27 free fermions in a decomino

· · A ·
B C D E
F G H I
J · · ·

A to J are unit squares. Spinless fermions fill the lowest 27 levels λₙ of the continuum −∇² in their union, which has hard walls. Bound each level and the total energy. How sharp is Yang's inequality?

Bounds are rounded outwards (lower ones down, upper ones up). Gaps and percentages come from the printed bounds.

With area 10, the Li–Yau bound on the sum is 2π×27²/10 ≥ 458.0. Cutting the region into rectangles, and freeing each side that isn't entirely wall, lowers every level. A rectangle's levels are π² times the sum of (half-waves/length)² along x and y:

piece | size | hard on | levels/π²
A | 1×1 | left, right, top | 1 + (1/2)² = 5/4; 1 + (3/2)² = 13/4; too high: 2² + (1/2)² = 17/4
BCFG | 2×2 | left, top | (1/4)² + (1/4)² = 1/8; (1/4)² + (3/4)² = 5/8; (3/4)² + (1/4)² = 5/8; (3/4)² + (3/4)² = 9/8; (1/4)² + (5/4)² = 13/8; (5/4)² + (1/4)² = 13/8; (3/4)² + (5/4)² = 17/8; (5/4)² + (3/4)² = 17/8; (1/4)² + (7/4)² = 25/8; (5/4)² + (5/4)² = 25/8; (7/4)² + (1/4)² = 25/8; (3/4)² + (7/4)² = 29/8; (7/4)² + (3/4)² = 29/8; too high: (5/4)² + (7/4)² = 37/8
DEHI | 2×2 | right, bottom | (1/4)² + (1/4)² = 1/8; (1/4)² + (3/4)² = 5/8; (3/4)² + (1/4)² = 5/8; (3/4)² + (3/4)² = 9/8; (1/4)² + (5/4)² = 13/8; (5/4)² + (1/4)² = 13/8; (3/4)² + (5/4)² = 17/8; (5/4)² + (3/4)² = 17/8; (1/4)² + (7/4)² = 25/8; (5/4)² + (5/4)² = 25/8; (7/4)² + (1/4)² = 25/8; (3/4)² + (7/4)² = 29/8; (7/4)² + (3/4)² = 29/8; too high: (5/4)² + (7/4)² = 37/8
J | 1×1 | left, right, bottom | 1 + (1/2)² = 5/4; 1 + (3/2)² = 13/4; too high: 2² + (1/2)² = 17/4

Hard partitions raise every level:

piece | size | levels/π²
A, J | 1×1 | 1 + 1 = 2; 1 + 2² = 5; 2² + 1 = 5; too high: 2² + 2² = 8
BCDEFGHI | 4×2 | (1/4)² + (1/2)² = 5/16; (1/2)² + (1/2)² = 1/2; (3/4)² + (1/2)² = 13/16; (1/4)² + 1 = 17/16; (1/2)² + 1 = 5/4; 1 + (1/2)² = 5/4; (3/4)² + 1 = 25/16; (5/4)² + (1/2)² = 29/16; 1 + 1 = 2; (1/4)² + (3/2)² = 37/16; (1/2)² + (3/2)² = 5/2; (3/2)² + (1/2)² = 5/2; (5/4)² + 1 = 41/16; (3/4)² + (3/2)² = 45/16; 1 + (3/2)² = 13/4; (3/2)² + 1 = 13/4; (7/4)² + (1/2)² = 53/16; (5/4)² + (3/2)² = 61/16; (1/4)² + 2² = 65/16; (7/4)² + 1 = 65/16; (1/2)² + 2² = 17/4; 2² + (1/2)² = 17/4; (3/2)² + (3/2)² = 9/2; (3/4)² + 2² = 73/16; 1 + 2² = 5; 2² + 1 = 5; too high: (7/4)² + (3/2)² = 85/16

Crouzeix–Raviart levels μₙ on triangles of diameter at most h give 1/λₙ ≤ 1/μₙ + (0.1893h)² (Liu). This proves λ₃₁ ≥ 48.4, which lets the Lehmann–Goerisch method turn 30 piecewise polynomial Ritz functions into lower bounds. Level by level, there are four lower bounds and two upper ones:

n | ≥ cut | ≥ enclosing 4×4 box | ≥ Liu | ≥ Lehmann | ≤ Ritz | ≤ partitioned
1 | 1.23 | 1.23 | 2.85 | 2.8649 | 2.8650 | 3.09
2 | 1.23 | 3.08 | 4.67 | 4.6924 | 4.6925 | 4.94
3 | 6.16 | 3.08 | 7.67 | 7.7085 | 7.7086 | 8.02
4 | 6.16 | 4.93 | 9.04 | 9.1236 | 9.1238 | 10.49
5 | 6.16 | 6.16 | 10.34 | 10.4226 | 10.4227 | 12.34
6 | 6.16 | 6.16 | 12.25 | 12.3135 | 12.3136 | 12.34
7 | 11.10 | 8.01 | 13.59 | 13.6819 | 13.6821 | 15.43
8 | 11.10 | 8.01 | 14.53 | 14.6332 | 14.6333 | 17.89
9 | 12.33 | 10.48 | 16.32 | 16.4314 | 16.4315 | 19.74
10 | 12.33 | 10.48 | 17.71 | 17.8539 | 17.8541 | 19.74
11 | 16.03 | 11.10 | 19.60 | 19.7392 | 19.7393 | 19.74
12 | 16.03 | 12.33 | 21.67 | 21.9117 | 21.9118 | 22.83
13 | 16.03 | 12.33 | 23.14 | 23.4009 | 23.4011 | 24.68
14 | 16.03 | 15.42 | 23.97 | 24.2514 | 24.2516 | 24.68
15 | 20.97 | 15.42 | 24.51 | 24.7696 | 24.7698 | 25.30
16 | 20.97 | 16.03 | 26.27 | 26.5733 | 26.5736 | 27.76
17 | 20.97 | 16.03 | 28.46 | 28.7866 | 28.7870 | 32.08
18 | 20.97 | 17.88 | 31.06 | 31.4783 | 31.4790 | 32.08
19 | 30.84 | 17.88 | 31.98 | 32.4527 | 32.4532 | 32.70
20 | 30.84 | 19.73 | 32.30 | 32.7453 | 32.7459 | 37.63
21 | 30.84 | 20.97 | 34.79 | 35.3015 | 35.3029 | 40.10
22 | 30.84 | 20.97 | 36.18 | 36.8171 | 36.8193 | 40.10
23 | 30.84 | 22.82 | 38.33 | 39.0118 | 39.0149 | 41.95
24 | 30.84 | 22.82 | 39.96 | 40.7235 | 40.7285 | 41.95
25 | 32.07 | 24.67 | 40.71 | 41.4647 | 41.4697 | 44.42
26 | 32.07 | 24.67 | 41.04 | 41.8370 | 41.8413 | 45.04
27 | 35.77 | 25.29 | 42.01 | 42.8307 | 42.8366 | 49.35

Below, bracketing sums the cut and partitioned columns, and the finer Liu row and the last row sum theirs. The other rows are separate runs. Rows with a polynomial degree use Lehmann–Goerisch and Ritz, on meshes that are plain or graded towards the re-entrant corners. Liu's totals are compared with the last upper bound.

method | size | total ≥ | total ≤ | gap/upper | time
bracketing | 4 and 3 pieces | 506 | 707 | 28% | –
Liu, h = 0.35 | 448 edges | 541.4 | – | 17% | 90 ms
Liu, h = 0.088 | 7552 edges | 644.9 | – | 1.4% | 1.4 s
degree 2 | 129 functions | no bound, as Ritz value 30 is 52.62 | 698.2 | – | 9 ms
degree 3 | 313 functions | 616 | 659 | 6.5% | 30 ms
degree 3, graded | 619 functions | 633 | 657 | 3.7% | 60 ms
degree 5, graded | 2661 functions | 653.821 | 653.853 | 0.0049% | 0.3 s

In the plane, Yang's second inequality limits each level to three times the mean of those before it. For n = 2 to 27, the Ritz values make that at most 8.60, 11.4, 15.3, 18.3, 20.9, 23.6, 26.1, 28.3, 30.7, 33.0, 35.4, 37.9, 40.4, 42.7, 44.8, 47.0, 49.3, 51.8, 54.2, 56.4, 58.8, 61.1, 63.6, 66.0, 68.4, 70.6. It comes closest at n = 3, where Lehmann's bound is 68% of the limit.